Two protons and six neutrons in the 0f7/2 shell with an attraction in J = 6 pairs alone: bounds on the lowest I = 7, T = 2 level

Two protons and six neutrons occupy one j = 7/2 orbit, a finite basis of 16 states. In MeV,
H = −n₆,
where n_J counts the pairs of angular momentum J = 0, …, 7 (isospin 1 for even J, 0 for odd). The lowest level thus has as many J = 6 pairs as its quantum numbers permit. Bound E, the lowest of the five levels with total spin I = 7 and isospin T = 2.

Bounds are rounded outwards (lower ones down, upper ones up). Gaps and percentages come from the printed numbers.

⟨H⟩ depends only on the mean n_J ≥ 0, so minimizing it under any conditions that every state obeys bounds E from below. There are 8·7/2 = 28 pairs, so E ≥ 28·(−1) = −28. Written as a sum over pairs, T² fixes Y = n₀ + n₂ + n₄ + n₆ at T(T + 1)/2 + 3·8·6/8 = 21. Likewise I² fixes X = 2 n₁ + 6 n₂ + 12 n₃ + 20 n₄ + 30 n₅ + 42 n₆ + 56 n₇ at I(I + 1) + 8·6·j(j + 1) = 56 + 756 = 812. These sum rules give −19.00, at n₀ = 2, n₁ = 7 and n₆ = 19.

The square of the rank-k multipole operator (k = 2, …, 7) can't be negative. Recoupled into pairs, it is G_k = 8 + 2 Σ R_k(J) n_J ≥ 0, with R_k(J) = −8(−1)^J{7/2 7/2 J; 7/2 7/2 k} (a 6j symbol). The isovector one (k ≥ 1) is G′_k = 24 + 2 (Σ_(J even) − 3 Σ_(J odd)) R_k(J) n_J ≥ 0. The SO(5) quasi-spin Casimir gives n₀ = [(8 − v)(14 − v)/4 + t(t + 1) − 6]/8 at seniority v and reduced isospin t. State counting allows (v, t) = (4, 1) and (4, 0), with n₀ = 3/4 and 1/2, so 1/2 ≤ n₀ ≤ 3/4.

Of these 15 inequalities the minimum violates five. Each step imposes the violated one that raises the bound most. Only the closest runners-up are named, and bounds come from the unrounded minima.
1. G₃ = 8 − (462 n₀ + 286 n₁ + 22 n₂ − 186 n₃ − 202 n₄ + 6 n₅ + 238 n₆ − 98 n₇)/231 is −24.2 there. Imposing G₃ ≥ 0 gives E ≥ −15.56, at n₂ = 22/9, n₃ = 7, n₄ = 3 and n₆ = 140/9. In its place, G′₇ (which was −13) would give −17.96, G′₂ (which was −19) would give −18.15 and n₀ ≤ 3/4 would give −18.80.
2. G₄ = 8 + (1386 n₀ + 506 n₁ − 462 n₂ − 606 n₃ + 154 n₄ + 618 n₅ − 462 n₆ + 98 n₇)/693 is −9.45 there. Imposing G₄ ≥ 0 gives E ≥ −13.91, at n₁ ≈ 2.164, n₃ ≈ 3.512, n₄ ≈ 7.099, n₅ ≈ 1.324 and n₆ ≈ 13.901. In its place, G₂ (which was −1.4) would give −15.14, G′₃ (which was −6.5) would give −15.25 and n₀ ≥ 1/2 would give −15.34.
3. G₂ = 8 + (210 n₀ + 170 n₁ + 98 n₂ + 10 n₃ − 70 n₄ − 110 n₅ − 70 n₆ + 98 n₇)/105 is −3.55 there. Imposing G₂ ≥ 0 gives E ≥ −13.52, at n₀ = 7/26, n₁ = 98/39, n₃ ≈ 3.55, n₄ ≈ 7.22, n₆ ≈ 13.51 and n₇ ≈ 0.938. In its place, G₅ (which was −1.1) would give −13.77.
4. G₅ = 8 − (6006 n₀ + 286 n₁ − 3146 n₂ + 78 n₃ + 2678 n₄ − 2178 n₅ + 742 n₆ − 98 n₇)/3003 is −2.62 there. Imposing G₅ ≥ 0 gives E ≥ −13.20, at n₁ = 101/42, n₂ = 43/42, n₃ = 32/11, n₄ = 522/77, n₅ ≈ 0.698, n₆ = 871/66 and n₇ ≈ 0.988. In its place, G′₂ (which was −5.1) would give −13.49.
5. Imposing n₀ ≥ 1/2 gives E ≥ −13.13, at n₀ = 1/2, n₁ = 11/7, n₂ = 25/21, n₃ = 227/66, n₄ ≈ 6.19, n₅ ≈ 0.993, n₆ = 433/33 and n₇ ≈ 0.997. In its place, G′₂ (which was −1.4) would give −13.18.
Now all 15 hold. The linear program's multipliers give a certificate, in which no term after the first is negative in this sector. Using Σ n_J = 28,
H = −433/33 + (35/96) G₃ + (9/32) G₄ + (5/32) G₂ + (13/96) G₅ + (5/33) (n₀ − 1/2) − (1/22) (Y − 21) − (1/154) (X − 812) ≥ −433/33.
Leaving out one group at a time, the linear program falls to −16.78 without the odd-rank G_k, to −14.78 without the even-rank G_k and to −13.18 without seniority, and can spare the G′_k.

Trial states in this sector bound E from above. One of greatest G₂, with n_J ≈ 0.75, 0.78, 4.10, 1.12, 6.48, 1.88, 9.67, 3.22, gives E ≤ −9.66. The best I = 7, T = 2 vector in 20 determinants (50 ms), with n_J ≈ 0.75, 0.97, 3.26, 1.75, 6.14, 1.88, 10.85, 2.40, gives E ≤ −10.84. The best vector's excess of 2.29 MeV over −13.13 comes from the certificate's terms (multiplier times value in the unrounded state), led by (9/32)·2.66 for G₄ (33%), (35/96)·1.57 for G₃ (25%), (5/32)·3.22 for G₂ (22%) and (13/96)·3.06 for G₅ (18%).

For O of the form a†a†a† (T1) or a†a†a (T2), the three-body terms of O†O + OO† ≥ 0 cancel, which leaves 37 matrix conditions on the n_J, of size ≤ 8. Step 5 violates 17, above all T2 at rank 3/2 and isospin 1/2. That one implies −88 n₀ + 4 n₁ + 138 n₂ + 25 n₃ − 15 n₄ + 49 n₅ − 35 n₆ + 29 n₇ ≥ 0, where step 5 has −262, and this cut alone gives −12.68. With all 37, a minimum (uncertified) has n_J ≈ 0.50, 1.03, 2.61, 2.30, 6.21, 2.05, 11.68, 1.62.
conditions | E ≥ | gap | time
sum rules | −19.00 | 749% | <1 ms
linear program | −13.13 | 210% | 2 ms
+ T1 | −12.64 | 165% | 30 ms
+ T2 | −11.68 | 77% | 60 ms
Gaps to the upper bound are shares of the 1.09 MeV of binding below −9.75, the mean energy of all T = 2 states. So −11.68 ≤ E ≤ −10.84 MeV, with the lower bound from the T2 row, whose own certificate isn't printed.

Nearby spins have these numbers of levels, two lower bounds and upper bound.
I | levels | linear program | + T1, T2 | E ≤
3 | 6 | −12.84 | −11.53 | −10.65
4 | 10 | −12.89 | −11.56 | −10.59
5 | 7 | −12.96 | −11.59 | −10.66
6 | 9 | −13.04 | −11.63 | −10.71
7 | 5 | −13.13 | −11.68 | −10.84
8 | 6 | −13.23 | −11.73 | −11.02
9 | 3 | −13.35 | −11.79 | −10.79
10 | 3 | −13.48 | −11.86 | −10.97
A further trial vector, of unrestricted spin, puts the lowest T = 2 level at or below −11.60. Run on all 13 possible spins, listed or not, the linear program excludes none. Adding T1 and T2 leaves 6 ≤ I ≤ 12, the least bound among the rest being −11.59 at I = 5.